A moment hierarchy for spins 5/2 on a 10-site fragment of the triangular lattice

All 10 sites have spin s = 5/2. H = Σ J Sᵢ·Sⱼ over 13 bonds:
J = 1 on 1–2, 2–3, 2–4, 3–4, 3–5, 4–5, 5–6, 6–7, 6–8, 7–8, 7–9, 8–9, 9–10
It has 6.0×10⁷ states and 8 site symmetries. Enclose its ground-state energy E₀.

Bounds are rounded outwards (lower ones down, upper ones up). Gaps and percentages come from the printed bounds.

Luttinger–Tisza. As a matrix, J + diag(μ) ⪰ 0 for μ = 1 on {1,3,4,7,8,10} and 3 on {2,5,6,9}. Then H + ½Σ μSᵢ² is a sum of squares, and E₀ ≥ −½Σ μ s(s+1) = −½(6×1×8.75 + 4×3×8.75) ≥ −78.750. With s² instead, unentangled states have ⟨H⟩ ≥ −56.250.

Or split H into solvable pieces and their symmetry images, and add up the minima. S(A) sums the spins on the sites A:
  S₂·S(1,3,4) ≥ −(5/2)×(15/2 + 1) = −21.25; likewise S₉·S(7,8,10)
  0.5 S(3,4,5)² ≥ 0.5×(1/2)×(3/2) = 0.375; likewise S(6,7,8)²
  S₅·S₆ ≥ −(5/2)×(5/2 + 1) = −8.75
Subtract the squares' s(s+1) terms, 3×8.75 = 26.25. So E₀ ≥ −2×21.25 + 2×0.375 − 8.75 − 26.25 = −76.75. Luttinger–Tisza's optimum would make S₂·S(1,3,4) ≈ −26.2, below its minimum.

From above, couple spins of sizes a and b to c (a ⊗ b → c), step by step. In a coupled state Sᵢ acts as gᵢS(A) (projection theorem), with g = 1 at first. Joining A to B adds the energy K times the product S(A)·S(B), where K = Σ J gᵢgⱼ over the bonds between them:
  Align S(1,3,4) to 15/2: g = 1/3, inner bonds 1×6.25 = 6.25.
  Align S(7,8,10) to 15/2: g = 1/3, inner bonds 1×6.25 = 6.25.
  S(1,3,4) with S₂, 15/2 ⊗ 5/2 → 5: product (30 − 63.75 − 8.75)/2 = −21.25, K = 3×1×(1/3) = 1, energy −21.25; g scales by (63.75 − 21.25)/30 = 17/12 and −5/12.
  S(7,8,10) with S₉, 15/2 ⊗ 5/2 → 5: product (30 − 63.75 − 8.75)/2 = −21.25, K = 3×1×(1/3) = 1, energy −21.25; g scales by (63.75 − 21.25)/30 = 17/12 and −5/12.
  S(1,2,3,4) with S₆, 5 ⊗ 5/2 → 15/2: product (63.75 − 30 − 8.75)/2 = 12.5, K = 0, energy 0; g scales by (30 + 12.5)/63.75 = 2/3 and 1/3.
  S₅ with S(7,8,9,10), 5/2 ⊗ 5 → 15/2: product (63.75 − 8.75 − 30)/2 = 12.5, K = 0, energy 0; g scales by (8.75 + 12.5)/63.75 = 1/3 and 2/3.
  S(1,2,3,4,6) with S(5,7,8,9,10), 15/2 ⊗ 15/2 → 0: product (0 − 63.75 − 63.75)/2 = −63.75, K = 4×1×(17/54)×(1/3) + 1×(1/3)×(1/3) = 43/81, energy −3655/108.
So E₀ ≤ 2×6.25 − 2×21.25 − 3655/108 = −6895/108, with S = 0.

Matrix-product states of spin 0 keeping 10, 30 and 54 multiplets (2 s) certify E₀ ≤ −64.807, −64.811 and −64.811. From below, minimize ⟨H⟩ over moments that obey ⟨O†O⟩ ≥ 0 for O in a growing span of operators, and two commutator conditions that any ground state meets. Quadratics are Sᵢ·Sⱼ, Sᵢ×Sⱼ and the symmetric traceless tensors SᵢᵃSⱼᵇ (also with i = j). Gaps are relative to the best trial energy, −64.811:
  the identity and the 10 spins, which is Luttinger–Tisza with the best μ (17 moments, <0.1 s): E₀ ≥ −78.750, gap 22%
  + quadratics on the 13 bonds (108 moments, <0.1 s): E₀ ≥ −65.581, gap 1.2%
  + quadratics on 23 pairs within distance 2 (186 moments, 0.1 s): E₀ ≥ −65.077, gap 0.41%
  + quadratics on all 45 pairs (290 moments, 0.3 s): E₀ ≥ −64.998, gap 0.29%
  + ⟨[H, Sᵢ·Sⱼ×Sₖ]⟩ = 0 (290 moments, 0.2 s): E₀ ≥ −64.994, gap 0.28%
  + ⟨[O†, [H, O]]⟩ ≥ 0 (290 moments, 0.8 s): E₀ ≥ −64.980, gap 0.26%
  + Sᵢ(Sⱼ·Sₖ) and Sᵢ·Sⱼ×Sₖ on connected sites (661 moments, 0.8 s): E₀ ≥ −64.940, gap 0.20%
So −6.4940 ≤ E₀/10 ≤ −6.4811. Entanglement gains at least −56.25 + 64.811 = 8.561, and the enclosure's width, 0.129, is 1.5% of that.

The quadratics gain 13.752 in reaching −64.998. That bound falls to −66.130 (8% of the gain lost) without Sᵢ·Sⱼ, falls to −74.731 (71% of the gain lost) without Sᵢ×Sⱼ and barely changes without the tensors.

Uncertified mean ⟨Sᵢ·Sⱼ⟩ in the last relaxation (trial state in brackets), for 27 of the 45 pairs:
  distance 1: −7.28 (−7.22) on 2 pairs like 1–2, −6.48 (−6.95) on 4 pairs like 2–3, 4.39 (6.25) on 2 pairs like 3–4, −6.68 (−7.15) on 4 pairs like 3–5, −6.51 (−6.46) on 5–6
  distance 2: 5.67 (6.11) on 4 pairs like 1–3, 5.97 (6.00) on 2 pairs like 2–5
  distance 3: −6.03 (−6.02) on 2 pairs like 1–5
  distance 4: 5.71 (5.75) on 2 pairs like 1–6
  distance 5: −5.75 (−6.24) on 4 pairs like 1–7
The pieces' gap of 18% arises as the trial state's unrounded correlations give S₂·S(1,3,4) ≈ −21.12 against −21.25, 0.5 S(3,4,5)² ≈ 5.1 against 0.375 and S₅·S₆ ≈ −6.5 against −8.75.

With ⟨H⟩ at most the trial energy, quadratics and commutators certify that in any ground state ⟨Sᵢ·Sⱼ⟩, averaged over the 2 pairs like 3–4, is in [2.37, 6.25], out of [−8.75, 6.25]. Likewise S(S+1) ≤ 2.9, so the total spin is at most 1.